Weighted cluster bounds for the spinless t–V model on a chain with four-rings and four sites per cell at n = 1/2

Spinless fermions move on an infinite one-dimensional lattice with sites A, B, C and D in each cell. Each cell's bonds, with the far end's cell offset in brackets, are of five types:
  α: A–B, C–D(1)
  β: A–D
  γ: B–C
  δ: A–D(1)
  ζ: D–A(1)
Coordination numbers are 4 for A and D, and 2 for B and C.

  H = Σ_bonds [−t T_ij + V q_i q_j],

with T_ij = c†_i c_j + h.c. and q_i = n_i − ½. Here t = 1 and V = 0.5. There are n = 1/2 fermions per site, or 2 per cell, and e is the ground-state energy per site. How well do clusters of 2 to 14 sites bound e from below?

Bounds are rounded outwards (lower ones down, upper ones up). Unless stated otherwise, gaps and percentages come from the printed numbers.

Single bonds. First write H as a sum of two-site operators h.
  α, 2 per cell (1 = A, 2 = B): h = −T_12 + 0.5 q_1 q_2. With N = 0 to 2 fermions the lowest levels are 0.125, −1.125 and 0.125.
  β, 1 per cell (1 = A, 2 = D): the same h as α.
  γ, 1 per cell (1 = B, 2 = C): the same h as α.
  δ, 1 per cell (1 = A, 2 = D): the same h as α.
  ζ, 1 per cell (1 = D, 2 = A): the same h as α.
The minima add, so e ≥ [2 × (−1.125) − 1.125 − 1.125 − 1.125 − 1.125]/4 = −1.6875.

Upper bounds come from trial states. Uncorrelated sites, filled at random, have energy 0. A Hartree–Fock state (densities that differ by up to 0.12 on equivalent sites) gives e ≤ −0.7561. Matrix-product states of bond dimension 16, 40 and 100 give e ≤ −0.7593, −0.7614 and −0.7616. A gap is the distance from a lower bound to −0.7616, relative to the energy 0.7616 gained over the uncorrelated sites.

Anderson's clusters. Averaging a ground state over the lattice's symmetries keeps its energy and gives equivalent terms equal means. The equivalent sites are A ~ D and B ~ C. So if a cluster operator h has the same total coefficient, for each type of term, as one cell of H, then 4e = ⟨h⟩, which is at least the lowest level λ of h over all sectors of particle number. Particle–hole symmetry makes a chemical potential unnecessary. A cluster's means refer to the lowest state of h, or to a mixture if there are several. Several clusters (I, II, …) may share h, and then their λ add. In equal sharing, each of them counts once for every symmetric copy that it has per cell. The table gives the lower bound on e when each total is shared equally, and when the shares are optimized. Sites are named by position, so B1 is site B of cell 1.
row | sites | shape | bonds | largest sector | equal weights | optimized | gap | seconds
(a) | A0 B0 D0; A0 D1 A2; A0 B0 C0 | path; path; path | 1α 1β; 1δ 1ζ; 1α 1γ | 3 | −1.1586 | −1.1586 | 52% | <0.1
(b) | A0 B0 C0; A0 D0 D1; C0 D1 A2 | path; path; path | 1α 1γ; 1β 1δ; 1α 1ζ | 3 | −1.1586 | −1.1586 | 52% | <0.1
(c) | A0 B0 C0 D1; A0 D0 A1 D1 | 4-ring; 4-ring | 2α 1γ 1δ; 2β 1δ 1ζ | 6 | −1.0024 | −0.9118 | 20% | <0.1
(d) | A0 B0 C0 D1; C0 A1 D1 A2 | 4-ring; star | 2α 1γ 1δ; 1α 1β 1ζ | 6 | −1.0323 | −0.9525 | 25% | <0.1
(e) | A0 B0 C0 D0 D1; A0 B0 D0 A1 D1 | 4-ring, one dangling site; 4-ring, one dangling site | 2α 1β 1γ 1δ; 1α 2β 1δ 1ζ | 10 | −0.9958 | −0.8952 | 18% | <0.1
(f) | A0 B0 C0 D0 D1; A0 B0 C0 D1 A2 | 4-ring, one dangling site; 4-ring, one dangling site | 2α 1β 1γ 1δ; 2α 1γ 1δ 1ζ | 10 | −1.0130 | −0.9847 | 29% | <0.1
(g) | A0 B0 C0 D0 A1 D1 | two 4-rings | 2α 2β 1γ 1δ 1ζ | 20 | −0.8947 | −0.8947 | 17% | <0.1
(h) | A0 B0 C0 A1 D1 A2 | 4-ring, two dangling sites | 2α 1β 1γ 1δ 1ζ | 20 | −0.8553 | −0.8376 | 10% | <0.1
(i) | A0 B0 C0 D0 A1 B1 D1 | two 4-rings, one dangling site | 3α 2β 1γ 1δ 1ζ | 35 | −0.9080 | −0.8547 | 12% | 0.1
(j) | A0 B0 C0 D0 A1 D1 A2 | two 4-rings, one dangling site | 2α 2β 1γ 1δ 2ζ | 35 | −0.8413 | −0.8297 | 8.9% | 0.1
(k) | A0 B0 C0 D0 A1 D1 A2 D2 | three 4-rings | 2α 3β 1γ 2δ 2ζ | 70 | −0.8867 | −0.8020 | 5.3% | 0.2
(l) | D0 A1 B1 C1 D1 A2 D2 A3 | two 4-rings, two dangling sites | 2α 2β 1γ 1δ 3ζ | 70 | −0.8301 | −0.8297 | 8.9% | <0.1
(m) | A0 B0 C0 D0 A1 B1 C1 D1 D2 | three 4-rings | 4α 2β 2γ 2δ 1ζ | 126 | −0.8460 | −0.8022 | 5.3% | 0.4
(n) | A0 B0 C0 D0 A1 B1 C1 D1 A2 D2 | four 4-rings | 4α 3β 2γ 2δ 2ζ | 252 | −0.8250 | −0.7983 | 4.8% | 0.3
(o) | A0 B0 C0 D0 A1 B1 C1 D1 A2 D2 A3 D3 | five 4-rings | 4α 4β 2γ 3δ 3ζ | 924 | −0.8326 | −0.7906 | 3.8% | 2
(p) | D0 A1 B1 C1 D1 A2 B2 C2 D2 A3 D3 A4 | four 4-rings, two dangling sites | 4α 3β 2γ 2δ 4ζ | 924 | −0.8074 | −0.7960 | 4.5% | 0.8
(q) | A0 B0 C0 D0 A1 B1 C1 D1 A2 B2 C2 D2 A3 D3 | six 4-rings | 6α 4β 3γ 3δ 3ζ | 3432 | −0.8050 | −0.7762 | 1.9% | 5
With equal weights (f), (i), (k), (m) and (o) each lose to some smaller cluster. Optimized, (k) with 8 sites beats every equal-weight row. At equal size, optimized (h) beats (g) despite having fewer bonds.

Number the sites as listed, from 1. Row (c) has bonds α 12 34, γ 23, δ 14 in I and β 12 34, δ 14, ζ 23 in II. Its optimized weights round to
  h on I = −2(T_12 + T_34)/2 − T_23 − 0.74 T_14 + (q_1 q_2 + q_3 q_4)/2 + 0.5 q_2 q_3 + 0.64 q_1 q_4.
  h on II = −(T_12 + T_34)/2 − 0.26 T_14 − T_23 + 0.5(q_1 q_2 + q_3 q_4)/2 − 0.14 q_1 q_4 + 0.5 q_2 q_3.
With 0, 1, 2, … fermions the lowest levels are about 0.53, −1.87, −2.287, −1.87, 0.53 on I; 0.21, −1.359, −1.361, −1.359, 0.21 on II. The proved minima give e ≥ [−2.2874 − 1.3613]/4 ≥ −0.9122. A separate certificate, not shown, has less rounded coefficients, and its own minima over all particle numbers give −0.9118.

Row (e) has bonds α 12 35, β 14, γ 23, δ 15 in I and α 12, β 13 45, δ 15, ζ 34 in II. Its optimized weights round to
  h on I = −0.83 T_12 − 0.9 T_35 − 0.22 T_14 − T_23 − 0.85 T_15 + 1.36 q_1 q_2 + 0.11 q_3 q_5 − 0.22 q_1 q_4 + 0.5 q_2 q_3 + 0.39 q_1 q_5.
  h on II = −0.27 T_12 − 0.39 T_13 − 0.39 T_45 − 0.15 T_15 − T_34 − 0.47 q_1 q_2 + 0.46 q_1 q_3 + 0.26 q_4 q_5 + 0.11 q_1 q_5 + 0.5 q_3 q_4.
The levels are about 0.53, −1.87, −2.153, −2.153, −1.87, 0.53 on I; 0.21, −1.34, −1.434, −1.434, −1.34, 0.21 on II. The proved minima give e ≥ [−2.1535 − 1.4341]/4 = −0.8969. A separate certificate with less rounded coefficients gives −0.8952.

Row (h) has bonds α 12 35, β 45, γ 23, δ 15, ζ 56. Its optimized weights round to
  h = −0.67 T_12 − 1.33 T_35 − T_45 − T_23 − T_15 − T_56 + 0.19 q_1 q_2 + 0.81 q_3 q_5 + 0.5 q_4 q_5 + 0.5 q_2 q_3 + 0.5 q_1 q_5 + 0.5 q_5 q_6.
The levels are about 0.75, −2.41, −3.350, −3.328, −3.350, −2.41, 0.75. The proved minimum gives e ≥ −3.3501/4 ≥ −0.8376.

Row (k) has bonds α 12 36, β 14 56 78, γ 23, δ 16 58, ζ 45 67. In its certificate, h is the sum over rows of the coefficient times the average of the operators.
operators | equal share | mean at equal shares (uncertified) | optimized coefficient, rounded
T_ij on α bonds, total −2:
  T_12 | 1/2 | 0.93 | −0.62
  T_36 | 1/2 | 0.89 | −1.38
T_ij on β bonds, total −1:
  T_14 | 1/3 | 0.22 | −0.04
  T_56 | 1/3 | 0.27 | −0.67
  T_78 | 1/3 | 0.84 | −0.29
T_ij on δ bonds, total −1:
  T_16 | 1/2 | −0.20 | −0.79
  T_58 | 1/2 | 0.37 | −0.21
T_ij on ζ bonds, total −1:
  T_45 | 1/2 | 0.86 | −0.03
  T_67 | 1/2 | 0.29 | −0.97
q_i q_j on α bonds, total 1:
  q_1 q_2 | 1/2 | −0.22 | 0.08
  q_3 q_6 | 1/2 | −0.20 | 0.92
q_i q_j on β bonds, total 0.5:
  q_1 q_4 | 1/3 | −0.03 | −0.04
  q_5 q_6 | 1/3 | −0.03 | 0.56
  q_7 q_8 | 1/3 | −0.18 | −0.02
q_i q_j on δ bonds, total 0.5:
  q_1 q_6 | 1/2 | −0.03 | 0.59
  q_5 q_8 | 1/2 | −0.05 | −0.09
q_i q_j on ζ bonds, total 0.5:
  q_4 q_5 | 1/2 | −0.19 | −0.02
  q_6 q_7 | 1/2 | −0.04 | 0.52
The terms that leave no choice add −T_23 + 0.5 q_2 q_3.
The levels are about 0.75, −2.33, −3.185, −3.203, −3.210, −3.203, −3.185, −2.33, 0.75. The proved minimum gives e ≥ −3.2098/4 ≥ −0.8025. A separate certificate with less rounded coefficients gives −0.8020. Equal weights let ⟨T_78⟩ exceed ⟨T_14⟩ by 0.62, and the optimum brings both to about 0.47.

Reweighting (k) gains 0.0847, or 68% of its gap at equal weights. By the unrounded bounds of separate runs, reweighting only T_ij gives 84% of that gain and only q_i q_j gives 41%.

The gap 0.0404 of (k) splits among the terms of H by the difference of their uncertified means:
term | coefficient per site | mean in the bound | in the best trial state | part of the gap
T_ij on α bonds | −0.5 | 0.6043 | 0.5225 | 0.0409
T_ij on β bonds | −0.25 | 0.4657 | 0.4988 | −0.0083
T_ij on γ bonds | −0.25 | 0.5706 | 0.6572 | −0.0217
T_ij on δ bonds | −0.25 | 0.1103 | 0.1224 | −0.0030
T_ij on ζ bonds | −0.25 | 0.5799 | 0.4869 | 0.0233
q_i q_j on α bonds | 0.25 | −0.1122 | −0.0854 | 0.0067
q_i q_j on β bonds | 0.125 | −0.0799 | −0.0787 | 0.0002
q_i q_j on γ bonds | 0.125 | −0.1045 | −0.1259 | −0.0027
q_i q_j on δ bonds | 0.125 | −0.0319 | −0.0207 | 0.0014
q_i q_j on ζ bonds | 0.125 | −0.1043 | −0.0770 | 0.0034
These approximate parts add up to 0.0402.

Result: −0.7762 ≤ e ≤ −0.7616, a gap of 1.9%. The lower bound comes from row (q), by a separate certificate that is not shown.